Size consistency of a 2-RDM bound: 6 electrons in 4 orbitals of nitrosamine with its N1–N2 bond stretched to 2.50 Å, far from 3 electrons in 3 orbitals of SiAs at 2.50 Å

A. Nitrosamine (H₂N₂O, SMILES NN=O, with its heavy atoms numbered from the left), with its N1–N2 bond stretched from 1.31 to 2.50 Å. It lies in the xy plane. Bond lengths in Å: N2–O 1.22. We keep 6 electrons in 4 atom-centred combinations of RHF/6-31G* orbitals, and freeze the other 18. They are 1 = sp(N1→N2), 2 = p(N2→N1), 3 = p(O), 4 = pz(N1).

B. SiAs, with its nuclei 2.50 Å apart along z. We keep 3 electrons in 3 localized ROHF/def2-TZVP orbitals of the doublet, and freeze the other 44. Filled in the mean field: 5 = π(Si–As). Half filled: 6 = π′(Si–As). Empty: 7 = π*(Si–As).

H = Σ h_pq E_pq + ½ Σ (pq|rs)(E_pq E_rs − δ_qr E_ps), where E_pq = a_p†a_q + b_p†b_q, and a and b annihilate up and down electrons. Our bounds are for this finite model, defined by these rounded integrals, with h_pq = h_qp, (pq|rs) = (qp|rs) = (rs|pq) and all others zero. All energies are in millihartree.
h11 = −2290, h22 = −2036, h33 = −2174, h44 = −2164, h55 = −851, h66 = −880, h77 = −687, h12 = −13, h13 = −14, h23 = −152, h57 = 76
(11|11) = 653, (11|22) = 259, (11|33) = 179, (11|44) = 572, (22|22) = 720, (22|33) = 378, (22|44) = 223, (33|33) = 818, (33|44) = 165, (44|44) = 635, (55|55) = 298, (55|66) = 283, (55|77) = 272, (66|66) = 344, (66|77) = 245, (77|77) = 299
(12|12) = 6, (13|13) = 1, (14|14) = 36, (23|23) = 5, (24|24) = 1, (56|56) = 14, (57|57) = 78, (67|67) = 7
(11|12) = −11, (11|13) = 10, (11|23) = −5, (22|12) = −28, (22|13) = 1, (22|23) = 3, (33|12) = −11, (33|13) = 6, (44|12) = −10, (44|13) = 9, (44|23) = −4, (55|57) = −29, (66|57) = −51, (77|57) = 25
(12|13) = −1, (14|24) = −1, (14|34) = 1, (56|67) = −7

A and B are so far apart that they don't interact, but we treat them as one system, with one electron removed, so N = 8. Does the error of a lower bound add over the two, and how cheaply can we bound the energy E of the lowest singlet to within 0.5, using no density matrix that covers a whole molecule? The variational 2-RDM (two-electron reduced density matrix) lower bound, or bootstrap, is a semidefinite program. Its unknowns are the one- and two-body moments (expectation values), and it minimizes ⟨H⟩ under conditions that the true state meets. The moments that it finds, the minimizer, need not be those of any state. They can be taken real, and averaged over spin rotations, the changes of orbitals' signs that leave H unchanged and a common phase of A's orbitals. We start with the sum rules ⟨N⟩ = 8, ⟨E_pq N⟩ = 8⟨E_pq⟩ and ⟨S²⟩ = 0, and with ⟨O†O⟩ ≥ 0 for every O that removes two electrons (the P condition), adds two (Q) or moves one (G). At each step we try further conditions, going on to larger ones, up to a limit, if none gains much. We shortlist them by their results, and from that list keep the cheapest that meets the target, or else the cheapest that gains at least nine tenths as much as the best.

For orbital 1, say, α1 = a1†a1, β1 = b1†b1, α1′ = 1 − α1, n1 = E11, m1 = 2 − n1, q1 = n1 − 1, S1 is its spin, and z1, s1 and d1 project on zero, single and double occupation. A configuration lists the number of electrons in each orbital. The upper bound comes from a trial state, here the lowest singlet eigenvector, at −9582.73. Its main configurations, with their weights rounded down, are 2121110 75.1%, 2211110 16.9%, 2121011 3.9%, 1221110 2.8%, 2211011 0.88%, 1221011 0.15%. Numbers are computed in floating point unless they are called proved. Proved bounds are rounded outwards. Unproved energies and gains can be off by 1 in their last digit, as we round them so that they add up. Working uses the printed numbers, an expectation value given without working uses the unrounded moments, and a 0 may be a small number rounded.

The best way to share the electrons is A with 6 electrons and spin 1, at −8113.43, and B with 2 electrons and spin 1, at −1469.30. On each alone, P, Q and G leave gaps of 0.00 and 0.00, which add up to 0.00. H has no terms that link A and B, so equally good minimizers can differ in the moments that do, and a difference or violation there may cost no energy.

Step 1. P, Q and G give −9636.59, which leaves a gap of 53.86. We show a few of the moments, rounded, in units of 10⁻³. We mostly pick ones that differ a lot from the trial state's, or that a test below depends on.
moment | meaning | trial state | minimizer
q5 | excess electrons in π(Si–As) of B | −49 | 429
s5 | π(Si–As) of B singly occupied | 951 | 506
m1q4 | holes in sp(N1→N2) of A times excess electrons in pz(N1) of A | 0 | 183
q5q6 | excess electrons in π(Si–As) of B times excess electrons in π′(Si–As) of B | 0 | −148
S2·S5 | spin correlation of p(N2→N1) of A and π(Si–As) of B | −376 | −107
E21 | an electron from sp(N1→N2) of A to p(N2→N1) of A | 155 | 423
E23 | an electron from p(O) of A to p(N2→N1) of A | 376 | 529
Against the trial state, the minimizer changes the terms of H that move no electrons by +47.5. Among the others, it saves most on moving an electron from p(O) of A to p(N2→N1) of A (−49.9), then an electron from sp(N1→N2) of A to p(N2→N1) of A (−31.6), then a pair from π(Si–As) of B to π*(Si–As) of B (−23.4).

From the trial state to the minimizer, A's mean number of electrons goes 6.0000 → 5.5113, its variance 0.0000 → 0.0201 and its squared spin 2.0000 → 1.1716. A's energy changes by +111.715, and B's by −165.575.

At each step we separately build a bound on each molecule's own energy, and may reserve a numbered test for one of them, even if other kinds of test promise more. To find the other numbered tests, we scan thousands of simple inequalities at the minimizer, and pick a few that it breaks, favouring short ones with a large estimated gain.

(1) X = α5 + β5 + α6 + β6 + α7 − 2 takes integer values, so X(X − 1) ≥ 0.
⟨½X(X − 1)⟩ = ⟨3 − 2 α5 − 2 β5 − 2 α6 − 2 β6 − 2 α7 + α5β5 + α5α6 + β5α6 + α5β6 + β5β6 + α5α7 + β5α7 + α6β6 + α6α7 + β6α7⟩ = 3000 − 2(714) − 2(714) − 2(479) − 2(479) − 2(51) + 462 + 340 + 280 + 280 + 340 + 0 + 0 + 34 + 10 + 29 = −99, which is impossible. The trial state gives 24.7. Mixing in 99/123.7 ≈ 80% of the trial state would repair it, so alone it can close at most that much of the gap.

(2) X = q5 + q6 + n7, the electrons in molecule B less 2, takes integer values, so X² ≥ X.
⟨X⟩ = ⟨q5 + q6 + n7⟩ = 429 + (−42) + 102 = 489
⟨X²⟩ = ⟨2 + n7 − s5 − s6 + 2 d7 + 2 q5q6 + 2 q5n7 + 2 q6n7⟩ = 2000 + 102 − 506 − 891 + 2(49) + 2(−148) + 2(−101) + 2(−23) = 259
⟨½X(X − 1)⟩ = ½(259) − ½(489) = −115, which is impossible. The trial state gives 0.

(3) Let F be the part of H on molecule A.
Diagonalizing it for each number of electrons and spin that can occur there, and rounding down to eighths, shows that F is at least: (0, 0) 0, (1, ½) −2301.875, (2, 0) −4370.5, (2, 1) −4368.875, (3, ½) −5878.75, (3, 3/2) −5827, (4, 0) −7106.875, (4, 1) −7128.5, (4, 2) −6937, (5, ½) −7818.25, (5, 3/2) −7670.875, (6, 0) −8109.25, (6, 1) −8113.5, (7, ½) −8010.625, (8, 0) −7496.
With X = n1 + n2 + n3 + n4 − 6, it follows that F ≥ L = −8113.5 − 295 X. This is a subsystem constraint.
As plain numbers, the minimizer has ⟨F⟩ = −8001.72 and ⟨X⟩ = −0.4887, so ⟨F − L⟩ = −8001.72 + 8113.5 + 295(−0.4887) ≈ −32.39, which is impossible. The trial state gives 0.07.

Erdahl's T1 condition is ⟨O†O + OO†⟩ ≥ 0 for any sum O of products of three annihilators. The three-body terms cancel. T2 is like T1, but for products of a creator followed by two annihilators. Braces limit O to some orbitals. Three sets in braces give the orbitals for each of O's three factors. Doublet or quartet limits O to that spin. We can ask that a few orbitals have a positive reduced density matrix, with only the electron numbers and spins that the other orbitals can complete. Its higher moments are new unknowns, shared with any other condition on those orbitals. The Brillouin conditions are ⟨[H, E_pq]⟩ = 0, which holds in any eigenstate.
A condition's cost is its number of Lagrange multipliers: one for an equation or inequality, and r(r + 1)/2 for each spin block with r rows, which makes 3724 for P, Q and G. Its least eigenvalue is that of its matrix at the current minimizer, in the moments' units, with a row for each distinct product of operators. Its gain is the rise in the bound when we add it and solve again. A density matrix has a row for each allowed state. Higher moments are chosen to make the least eigenvalue as large as possible, even where kept conditions share them.
We usually include T1 or T2 on one whole molecule, drawn at random. To search for good orbitals for another condition, we estimate the gains of many choices, solve with up to three of the most promising, and list the best. Other candidates may just take the orbitals of a numbered test. In all we solve with 17 conditions, and list 12.
condition | cost | least eigenvalue | gain
(2) alone | 1 | – | 47.23
(3) alone | 1 | – | 32.31
(1) alone | 1 | – | 13.16
Brillouin conditions | 21 | – | 0.00
(2) for every choice of orbitals | 35 | – | 47.23
doublet T1 on {5,6,7} | 36 | −31 | 2.09
quartet T2 on {5,6,7} | 45 | −24 | 0.78
quartet T2 on {4,7}†{4,6,7}{5,6,7} | 78 | −39 | 0.67
(1) for every choice of orbitals | 105 | – | 13.18
T1 on {1,2,3,4} | 220 | −62 | 6.77
T1 on {1,2,3,4,5} | 875 | −62 | 6.89
density matrix of {1,4,5,6} | 902 | −0.74 | 1.95
Nothing comes from the Brillouin conditions, since P, Q and G are the same in any orbitals, so that no rotation of the minimizer can lower its energy. We keep (2) alone, and the gap falls to 6.63.

Step 2. The unit is now 10⁻⁴.
moment | meaning | trial state | minimizer
d7 | π*(Si–As) of B doubly occupied | 0 | 669
m1q4 | holes in sp(N1→N2) of A times excess electrons in pz(N1) of A | 0 | 833
S2·S6 | spin correlation of p(N2→N1) of A and π′(Si–As) of B | −3955 | −772
E23 | an electron from p(O) of A to p(N2→N1) of A | 3757 | 5879
E75² | a pair from π(Si–As) of B to π*(Si–As) of B | 0 | −3568

A's mean number of electrons goes 6.0000 → 5.4252, its variance 0.0000 → 0.2444 and its squared spin 2.0000 → 1.2033. A's energy changes by +161.964, and B's by −168.598.

(4) The spin of π*(Si–As) of B can't pair fully with p(O) of A and π′(Si–As) of B at once. They have spin j ≤ 1, and its product with a spin ½ is at least −(j + 1)/2. So S7·(S3 + S6) ≥ −s7.
⟨s7 + S3·S7 + S6·S7⟩ = 173 + 40 + (−525) = −312, which is impossible. The trial state gives 574. So alone it can close at most 312/886 ≈ 35% of the gap.

(5) X = m1 − q4, or 3 less the electrons in sp(N1→N2) of A and pz(N1) of A, takes integer values, so X² ≥ X.
⟨X⟩ = ⟨m1 − q4⟩ = 2325 − 701 = 1624
⟨X²⟩ = ⟨1 + m1 + 2 z1 − s4 − 2 m1q4⟩ = 10000 + 2325 + 2(2) − 9298 − 2(833) = 1365
⟨½X(X − 1)⟩ = ½(1365) − ½(1624) = −129.5, which is impossible. The trial state gives 0.

(6) Let F be the part of H on molecule B.
Diagonalizing it for each number of electrons and spin that can occur there shows that F is at least: (0, 0) 0, (1, ½) −880.875, (2, 0) −1438, (2, 1) −1469.375, (3, ½) −1757.75, (3, 3/2) −1717, (4, 0) −1766.625, (4, 1) −1725, (5, ½) −1459.25, (6, 0) −893.
With X = n5 + n6 + n7 − 3 and T = S5 + S6 + S7, it follows that F ≥ L = −1746 − 178 X + 130 X² − 16 T².
As plain numbers, the minimizer has ⟨F⟩ = −1637.9, ⟨X⟩ = −0.4252, ⟨X²⟩ = 0.4252 and ⟨T²⟩ = 1.2033, so ⟨F − L⟩ = −1637.9 + 1746 + 178(−0.4252) − 130(0.4252) + 16(1.2033) ≈ −3.61, which is impossible. The trial state gives 0.7. So alone it can close at most 3.61/4.31 ≈ 84% of the gap.

We solve with 18 conditions, and list 12.
condition | cost | least eigenvalue | gain
(6) alone | 1 | – | 2.21
(5) alone | 1 | – | 0.47
(4) alone | 1 | – | 0.12
(5) for every choice of orbitals | 21 | – | 0.48
(2) for every choice of orbitals | 35 | – | 0.00
(4) for every choice of orbitals | 105 | – | 0.22
doublet T1 on {1,2}{1,2,3}{2,3,4} | 136 | −158 | 3.12
quartet T2 on {2,3,7}†{1,6,7}{2,6,7} | 171 | −265 | 0.48
quartet T2 on {4,5,6,7} | 300 | −414 | 0.63
T1 on {1,2,3,4,6} | 875 | −158 | 3.14
density matrix of {1,4,5,7} | 902 | −8.1 | 1.28
T2 on {1,2,3,4} | 2380 | −200 | 2.54
The last addition has cut the gain of (2) for every choice of orbitals from 47.23 to 0.00. We keep doublet T1 on {1,2}{1,2,3}{2,3,4}, and the gap falls to 3.51.

Step 3.
moment | meaning | trial state | minimizer
d7 | π*(Si–As) of B doubly occupied | 0 | 619
s5 | π(Si–As) of B singly occupied | 9505 | 5008
S2·S6 | spin correlation of p(N2→N1) of A and π′(Si–As) of B | −3955 | −900
S6·S7 | spin correlation of π′(Si–As) of B and π*(Si–As) of B | 124 | −388
E23 | an electron from p(O) of A to p(N2→N1) of A | 3757 | 5772

A's mean number of electrons goes 6.0000 → 5.4709, its variance 0.0000 → 0.2492 and its squared spin 2.0000 → 1.2651. A's energy changes by +151.72, and B's by −155.23.

(7) W = S6·S7 − S1·S7 vanishes unless π*(Si–As) of B has an unpaired electron. If only orbital 6 has one too, W ≥ −¾, and if only 1 has, W ≥ −¼. If both have, W is 0 in the quartet and ±½√3 in the doublets. So, rounding down, W ≥ −⅞ s7.
⟨⅞ s7 + S6·S7 − S1·S7⟩ = ⅞(182) + (−388) − 66 ≈ −295, which is impossible. The trial state gives 564.

We solve with 17 conditions, and list 9.
condition | cost | least eigenvalue | gain
density matrix of {1,6,7} | 105 | −11 | 0.37
(7) for every choice of orbitals | 210 | – | 0.19
quartet T2 on {1,5,6,7} | 300 | −233 | 0.62
T2 on {5,6,7} | 423 | −230 | 1.27
doublet T1 on {5,7}{1,3,6,7}{2,5,6,7} | 780 | −243 | 1.03
quartet T2 on {1,5,6,7}†{1,5,6,7}{4,5,6,7} | 820 | −233 | 0.62
T1 on {1,2,3,4,6} | 875 | −55 | 0.02
T1 on {1,4,5,6,7} | 875 | −156 | 0.69
density matrix of {1,4,5,7} | 902 | −7.3 | 1.42
We keep the density matrix of {1,4,5,7}, and the gap falls to 2.09.

Step 4.
moment | meaning | trial state | minimizer
q5 | excess electrons in π(Si–As) of B | −495 | 3192
q6 | excess electrons in π′(Si–As) of B | 0 | −359
s5 | π(Si–As) of B singly occupied | 9505 | 5518
E23 | an electron from p(O) of A to p(N2→N1) of A | 3757 | 5359
E76² | a pair from π′(Si–As) of B to π*(Si–As) of B | 0 | 204
Against the trial state, the minimizer changes the terms of H that move no electrons by +87.92. Among the others, it saves most on moving an electron from p(O) of A to p(N2→N1) of A (−52.70), then a pair from π(Si–As) of B to π*(Si–As) of B (−20.87), then an electron from sp(N1→N2) of A to p(N2→N1) of A (−15.98).

A's mean number of electrons goes 6.0000 → 5.5997, its variance 0.0000 → 0.2401 and its squared spin 2.0000 → 1.4226. A's energy changes by +114.865, and B's by −116.955.

(8) An orbital that is empty or doubly occupied acts as a spin ½ (Anderson's pseudospin), which adding a pair flips. W = ¼[(n6 − 1)(n7 − 1) + (E67² + E76²)] is a product of the pseudospins of π′(Si–As) of B and π*(Si–As) of B. It is ¼ or −¾ if neither is singly occupied, and otherwise 0. So W ≤ ¼(1 − s6).
⟨¼(1 − s6) − W⟩ = ⟨¼ + ¼ q6 − ¼ s6 − ¼ q6n7 − ½ E76²⟩ = 2500 + ¼(−359) − ¼(9595) − ¼(188) − ½(204) = −137.5, which is impossible. The trial state gives 0.

(9) This tests the amplitude for moving a pair from π(Si–As) of B to π′(Si–As) of B with the T1 operators u = a5b5a7, v = a6b6a7 and w = a5a7b7, writing (u,v) for ⟨u†v + vu†⟩.
(u,u) = ⟨α5β5α7 + α5′β5′α7′⟩ = ⟨1 − α5 − β5 − α7 + α5β5 + α5α7 + β5α7⟩ = 10000 − 6596 − 6596 − 585 + 3837 + 10 + 18 = 88
(v,v) = ⟨α6β6α7 + α6′β6′α7′⟩ = ⟨1 − α6 − β6 − α7 + α6β6 + α6α7 + β6α7⟩ = 10000 − 4821 − 4821 − 585 + 23 + 332 + 347 = 475
(w,w) = ⟨α5α7β7 + α5′α7′β7′⟩ = ⟨1 − α5 − α7 − β7 + α5α7 + α5β7 + α7β7⟩ = 10000 − 6596 − 585 − 585 + 10 + 18 + 469 = 2731
(u,v) = ⟨a6†b6†b5a5⟩ = −295
(u,w) = ⟨b7†b5 − b7†b5α5 − b7†b5α7⟩ = −350 − 215 − (−76) = −489
(v,w) = ⟨−a5†b7†b6a6⟩ = 16
For O = 4u + 2v + w, (O,O) = 16(88) + 4(475) + 2731 + 16(−295) + 8(−489) + 4(16) = −2529, which is impossible. The trial state gives 37.

We solve with 16 conditions, and list 10.
condition | cost | least eigenvalue | gain
(8) alone | 1 | – | 0.29
(9) with any coefficients | 6 | −135 | 0.28
density matrix of {6,7} | 15 | −69 | 0.29
quartet T2 on {5,6,7} | 45 | −22 | 0.08
density matrix of {1,6,7} | 105 | −17 | 0.29
quartet T2 on {5,6,7}†{4,6,7}{5,6,7} | 171 | −236 | 0.09
T1 on {1,2,3,4} | 220 | −4.6 | 0.01
T2 on {5,6,7} | 423 | −214 | 0.59
doublet T1 on {5,7}{1,3,6,7}{2,5,6,7} | 780 | −180 | 1.07
T1 on {2,3,5,6,7} | 875 | −180 | 0.98
We keep doublet T1 on {5,7}{1,3,6,7}{2,5,6,7}, and the gap falls to 1.02.

Step 5.
moment | meaning | trial state | minimizer
q5 | excess electrons in π(Si–As) of B | −495 | 2202
q6 | excess electrons in π′(Si–As) of B | 0 | −187
s5 | π(Si–As) of B singly occupied | 9505 | 6629
E23 | an electron from p(O) of A to p(N2→N1) of A | 3757 | 4968
E23q6 | an electron from p(O) of A to p(N2→N1) of A, times excess electrons in π′(Si–As) of B | 0 | −245

A's mean number of electrons goes 6.0000 → 5.7023, its variance 0.0000 → 0.2091 and its squared spin 2.0000 → 1.5748. A's energy changes by +85.26, and B's by −86.28.

(10) This tests the amplitude for moving an electron from p(O) of A to p(N2→N1) of A with the T1 operators u = a3a6b6 and v = a2a6b6.
(u,u) = ⟨α3α6β6 + α3′α6′β6′⟩ = ⟨α3′ − α3′α6 − α3′β6 + α6β6⟩ = 1537 − 1036 − 514 + 53 = 40
(v,v) = ⟨α2α6β6 + α2′α6′β6′⟩ = ⟨1 − α2 − α6 − β6 + α2α6 + α2β6 + α6β6⟩ = 10000 − 5464 − 4906 − 4906 + 1620 + 3739 + 53 = 136
(u,v) = ⟨−a2†a3 + a2†a3α6 + a2†a3β6⟩ = −2484 + 1692 + 669 = −123
For O = 3u + 2v, (O,O) = 9(40) + 4(136) + 12(−123) = −572, which is impossible. The trial state gives 0.

We solve with 15 conditions, and list 8.
condition | cost | least eigenvalue | gain
(10) alone | 1 | – | 0.01
Brillouin conditions | 21 | – | 0.01
density matrix of {1,2,4} | 105 | −2.0 | 0.94
doublet T1 on {5,7}{1,2,3}{1,2,3} | 171 | −33 | 0.03
quartet T2 on {5,7}†{1,3,5,7}{2,3,5,7} | 210 | −25 | 0.01
quartet T2 on {1,2,3,4} | 300 | −3.4 | 0.02
T2 on {5,6,7} | 423 | −98 | 0.13
T1 on {2,3,5,6,7} | 875 | −47 | 0.04
We keep the density matrix of {1,2,4}, and the gap falls to 0.08.

In place of our additions, the density matrices of {1,2,3,4} and {5,6,7} would treat each molecule exactly, cost 1007 and leave 0.00. Since H conserves A's number of electrons, we could also fix it with further sum rules, and take the least of the bounds for all possible numbers. For those nearest the trial state's, P, Q and G alone then give −9580.17 for 5, −9582.73 for 6 and −8891.36 for 7.

T2′ extends T2 by letting each of its two squares add its own single annihilators, on any of the same orbitals, to O.
Our five additions cost 1924, and meet the target. Leaving out each addition in turn would lose 37.75, 2.77, 0.32, 0.55 and 0.94. So the density matrix of {1,4,5,7}, the costliest that the target can spare, could now be dropped, which would save 902 and leave a gap of 0.40. For comparison, P, Q and G would leave 43.85 with all of T1 at a cost of 6958, or 46.49 with all of T2′ at a cost of 74781.

For the conditions that we kept, the Lagrange multipliers write H as a constant plus terms with nonnegative expectation values (a sum-of-squares certificate, too long to print). Rounding them and the trial state, checking in exact arithmetic and rounding the result outwards proves −9582.82 ≤ E ≤ −9582.73.
Evaluating the certificate in the trial state shows where the remaining gap is, rounded so as to add up: 0.04 in G, 0.02 in doublet T1 on {1,2}{1,2,3}{2,3,4}, 0.01 in the density matrix of {1,4,5,7} and 0.01 in the density matrix of {1,2,4}. The other conditions have under 0.01 each.